A sum of squares for a cluster–Ising model on a trigonal bipyramid

Each site has a spin ½ with Pauli matrices X, Y, Z, and a string is a product of these. Enclose the lowest eigenvalue E₀ of
  (a) H = −X₁Z₂Z₃Z₄Z₅ − Z₁X₂Z₃Z₄Z₅ − Z₁Z₂X₃Z₄Z₅ − Z₁Z₂Z₃X₄ − Z₁Z₂Z₃X₅ − X₁X₂ − X₁X₃ − X₁X₄ − X₁X₅ − X₂X₃ − X₂X₄ − X₂X₅ − X₃X₄ − X₃X₅
  (b) H = −X₁Z₂Z₃Z₄Z₅ − Z₁X₂Z₃Z₄Z₅ − Z₁Z₂X₃Z₄Z₅ − Z₁Z₂Z₃X₄ − Z₁Z₂Z₃X₅ + X₁X₂ + X₁X₃ + X₁X₄ + X₁X₅ + X₂X₃ + X₂X₄ + X₂X₅ + X₃X₄ + X₃X₅

Bounds are rounded outwards (lower ones down, upper ones up). Unless stated otherwise, percentages come from the rounded numbers as printed.

(a) Giving each term its own lowest eigenvalue, E₀ ≥ −14. The aim is to write the energy as a constant plus squares A†A, whose means cannot be negative. H is unchanged by the site permutations (1 2 3), (1 2) and (4 5). Average the ground state over the group that these generate, and write ≃ between operators that then have equal means. Then H ≃ −3Z₁Z₂X₃Z₄Z₅ − 2Z₁Z₂Z₃X₄ − 3X₁X₂ − 6X₁X₄. In A†A, two strings with real coefficients leave a cross term only if they commute, and a relative factor i reverses that. Take
  A₁ = 12 − 4Z₁Z₂Z₃X₅ − 10X₁X₅ − Y₁Y₂ − 2iY₁Z₃Z₄Z₅ + 2iZ₁Z₃Z₄Y₅ − 2iZ₂Z₃Z₄Y₅
    A₁†A₁ = 273 − 96Z₁Z₂Z₃X₅ − 248X₁X₅ − 24Y₁Y₂ − 8X₁X₂Z₃X₅ + 16Z₂Z₄Z₅ − 16Z₁Z₄Z₅ − 40X₁Z₂Z₃Z₄Z₅ + 4X₁Y₂Z₃Z₄Y₅ − 4Y₁X₂Z₃Z₄Y₅ − 8Z₁Z₂ ≃ 273 − 96Z₁Z₂Z₃X₄ − 248X₁X₄ − 24Y₁Y₂ − 8Z₁X₂X₃X₄ − 40Z₁Z₂X₃Z₄Z₅ − 8Z₁Z₂
  A₂ = 6 − 2Z₁X₂Z₃Z₄Z₅ − 6X₁X₂ + Y₁Y₂ − 2iY₂Z₃Z₄Z₅
    A₂†A₂ = 81 − 24Z₁X₂Z₃Z₄Z₅ − 72X₁X₂ + 12Y₁Y₂ − 28X₁Z₂Z₃Z₄Z₅ + 4Z₁Z₂ ≃ 81 − 52Z₁Z₂X₃Z₄Z₅ − 72X₁X₂ + 12Y₁Y₂ + 4Z₁Z₂
Let W = A₁†A₁ + 2A₂†A₂, and compare it with the energy term by term:
operator | coefficient in W | in 48H
Z₁Z₂X₃Z₄Z₅ | −40 + 2·(−52) = −144 | −144
Z₁Z₂Z₃X₄ | −96 | −96
X₁X₂ | 2·(−72) = −144 | −144
X₁X₄ | −248 | −288
Y₁Y₂ | −24 + 2·12 = 0 | 0
Z₁X₂X₃X₄ | −8 | 0
Z₁Z₂ | −8 + 2·4 = 0 | 0
1 | 273 + 2·81 = 435 | 0
So 48H ≃ W − 435 − 40X₁X₄ + 8Z₁X₂X₃X₄. As ⟨W⟩ ≥ 0 and no string's mean exceeds 1 in size, E₀ ≥ (−435 − 40 − 8)/48 = −161/16 = −10.0625.

For an upper bound, start from the uniform mixture with X₁X₂ = X₂X₄ = X₂X₅ = X₃X₅ = 1. With c = cos θ and s = sin θ, U = exp(iθG/2) has U†PU = cP + i·sPG if P anticommutes with G. Apply U in turn for
  G = Z₁Y₂Z₃, c₁ = 24/25, s₁ = 7/25
  G = Y₁Z₃Z₄Z₅, c₂ = 24/25, s₂ = 7/25
  G = Y₂Z₃Z₄Z₅, c₃ = 24/25, s₃ = 7/25
  G = Z₁Z₂Z₄Y₅, c₄ = 40/41, s₄ = 9/41
Only products of the fixed strings have nonzero means in the starting state, so ⟨X₁Z₂Z₃Z₄Z₅⟩ = c₂s₃ = 168/625, ⟨Z₁X₂Z₃Z₄Z₅⟩ = s₂c₃ = 168/625, ⟨Z₁Z₂X₃Z₄Z₅⟩ = c₁s₄ = 216/1025, ⟨Z₁Z₂Z₃X₄⟩ = ⟨Z₁Z₂Z₃X₅⟩ = s₁c₄ = 56/205, ⟨X₁X₂⟩ = c₂c₃ = 576/625, ⟨X₁X₃⟩ = c₃c₄ = 192/205, ⟨X₁X₄⟩ = ⟨X₁X₅⟩ = c₁c₃ = 576/625, ⟨X₂X₃⟩ = c₂c₄ = 192/205, ⟨X₂X₄⟩ = ⟨X₂X₅⟩ = c₁c₂ = 576/625, ⟨X₃X₄⟩ = ⟨X₃X₅⟩ = c₁c₄ = 192/205. This gives ⟨H⟩ = −168/625 − 168/625 − 216/1025 − 56/205 − 56/205 − 576/625 − 192/205 − 576/625 − 576/625 − 192/205 − 576/625 − 576/625 − 192/205 − 192/205 ≤ −9.6490.

Hence −10.0625 ≤ E₀ ≤ −9.6490, a gap of 4.3% of the trial energy's depth below the spectrum's mean (at 0). Numerically (uncertified) E₀ ≈ −9.7613, so the lower bound has 73% of the slack. Of the unrounded lower bound's slack in the ground state, in shares rounded to add up, the squares in turn hold 18%, 16%, and the leftover terms 66%.

(b) Term by term, E₀ ≥ −14. Average as before. Then H ≃ −3Z₁Z₂X₃Z₄Z₅ − 2Z₁Z₂Z₃X₄ + 3X₁X₂ + 6X₁X₄. Take
  A₁ = X₁X₅ − iZ₁Z₂Y₃ + 2X₄X₅ − 2Y₂Y₄Z₅
    A₁†A₁ = 10 − 2Y₁Z₂Y₃X₅ + 4X₁X₄ − 4Z₁X₂Y₃Y₄Z₅ − 8Y₂Z₄Y₅ ≃ 10 − 2Y₁Y₂Z₃X₄ + 4X₁X₄ − 4Y₁Z₂X₃Y₄Z₅ − 8Y₁Y₄Z₅
  A₂ = 11 − 5Z₁Z₂X₃Z₄Z₅ − 4Z₁Z₂Z₃X₅ + 4X₁X₃ + 2X₁X₄ + X₂X₃ + 6X₃X₄ − 2iZ₁Y₂Z₃
    A₂†A₂ = 223 − 110Z₁Z₂X₃Z₄Z₅ − 88Z₁Z₂Z₃X₅ + 112X₁X₃ + 92X₁X₄ + 22X₂X₃ + 148X₃X₄ + 40Y₃Z₄Y₅ + 20Y₁Z₂X₃Y₄Z₅ + 32Y₁Z₂Y₃X₅ + 8Z₁Y₂Y₃X₅ + 16X₂X₅ + 8X₁X₂ + 4X₁X₂X₃X₄ − 8Y₁Y₂Z₃X₄ + 12X₂X₄ − 24Z₁Y₂Y₃X₄ ≃ 223 − 110Z₁Z₂X₃Z₄Z₅ − 88Z₁Z₂Z₃X₄ + 142X₁X₂ + 268X₁X₄ + 40Y₁Y₄Z₅ + 20Y₁Z₂X₃Y₄Z₅ + 8Y₁Y₂Z₃X₄ + 4X₁X₂X₃X₄
Let W = 5A₁†A₁ + A₂†A₂:
operator | in W | in 48H
Z₁Z₂X₃Z₄Z₅ | −110 | −144
Z₁Z₂Z₃X₄ | −88 | −96
X₁X₂ | 142 | 144
X₁X₄ | 5·4 + 268 = 288 | 288
Y₁Y₂Z₃X₄ | 5·(−2) + 8 = −2 | 0
Y₁Z₂X₃Y₄Z₅ | 5·(−4) + 20 = 0 | 0
Y₁Y₄Z₅ | 5·(−8) + 40 = 0 | 0
X₁X₂X₃X₄ | 4 | 0
1 | 5·10 + 223 = 273 | 0
So 48H ≃ W − 273 − 34Z₁Z₂X₃Z₄Z₅ − 8Z₁Z₂Z₃X₄ + 2X₁X₂ + 2Y₁Y₂Z₃X₄ − 4X₁X₂X₃X₄. Thus E₀ ≥ (−273 − 34 − 8 − 2 − 2 − 4)/48 = −323/48 ≥ −6.7292.

For an upper bound, start from the state with Z₁Z₂Z₃X₄ = Z₁Z₂Z₃X₅ = Z₁Z₂X₃Z₄Z₅ = Z₁X₂Z₃Z₄Z₅ = X₁Z₂Z₃Z₄Z₅ = 1. Apply U in turn for
  G = Y₁Z₂Z₃, c₁ = 4/5, s₁ = 3/5
  G = Z₁Z₂Z₄Y₅, c₂ = 15/17, s₂ = 8/17
  G = Z₁Y₂Z₃X₄X₅, c₃ = 24/25, s₃ = 7/25
Then ⟨X₁Z₂Z₃Z₄Z₅⟩ = c₁ = 4/5, ⟨Z₁X₂Z₃Z₄Z₅⟩ = c₃ = 24/25, ⟨Z₁Z₂X₃Z₄Z₅⟩ = c₂ = 15/17, ⟨Z₁Z₂Z₃X₄⟩ = ⟨Z₁Z₂Z₃X₅⟩ = c₁c₂c₃ = 288/425, ⟨X₁X₂⟩ = ⟨X₂X₃⟩ = 0, ⟨X₁X₃⟩ = s₁s₂ = 24/85, ⟨X₁X₄⟩ = ⟨X₁X₅⟩ = −s₁c₃ = −72/125, ⟨X₂X₄⟩ = ⟨X₂X₅⟩ = −c₁c₂s₃ = −84/425, ⟨X₃X₄⟩ = ⟨X₃X₅⟩ = −s₂c₃ = −192/425. This gives ⟨H⟩ = −4/5 − 24/25 − 15/17 − 288/425 − 288/425 + 24/85 − 72/125 − 72/125 − 84/425 − 84/425 − 192/425 − 192/425 ≤ −6.1661.

Hence −6.7292 ≤ E₀ ≤ −6.1661, a gap of 9.1% of the trial energy's depth below the spectrum's mean (at 0). Numerically E₀ ≈ −6.3538, so the lower bound has 67% of the slack. The squares hold 7%, 25%, and the leftover terms 68%.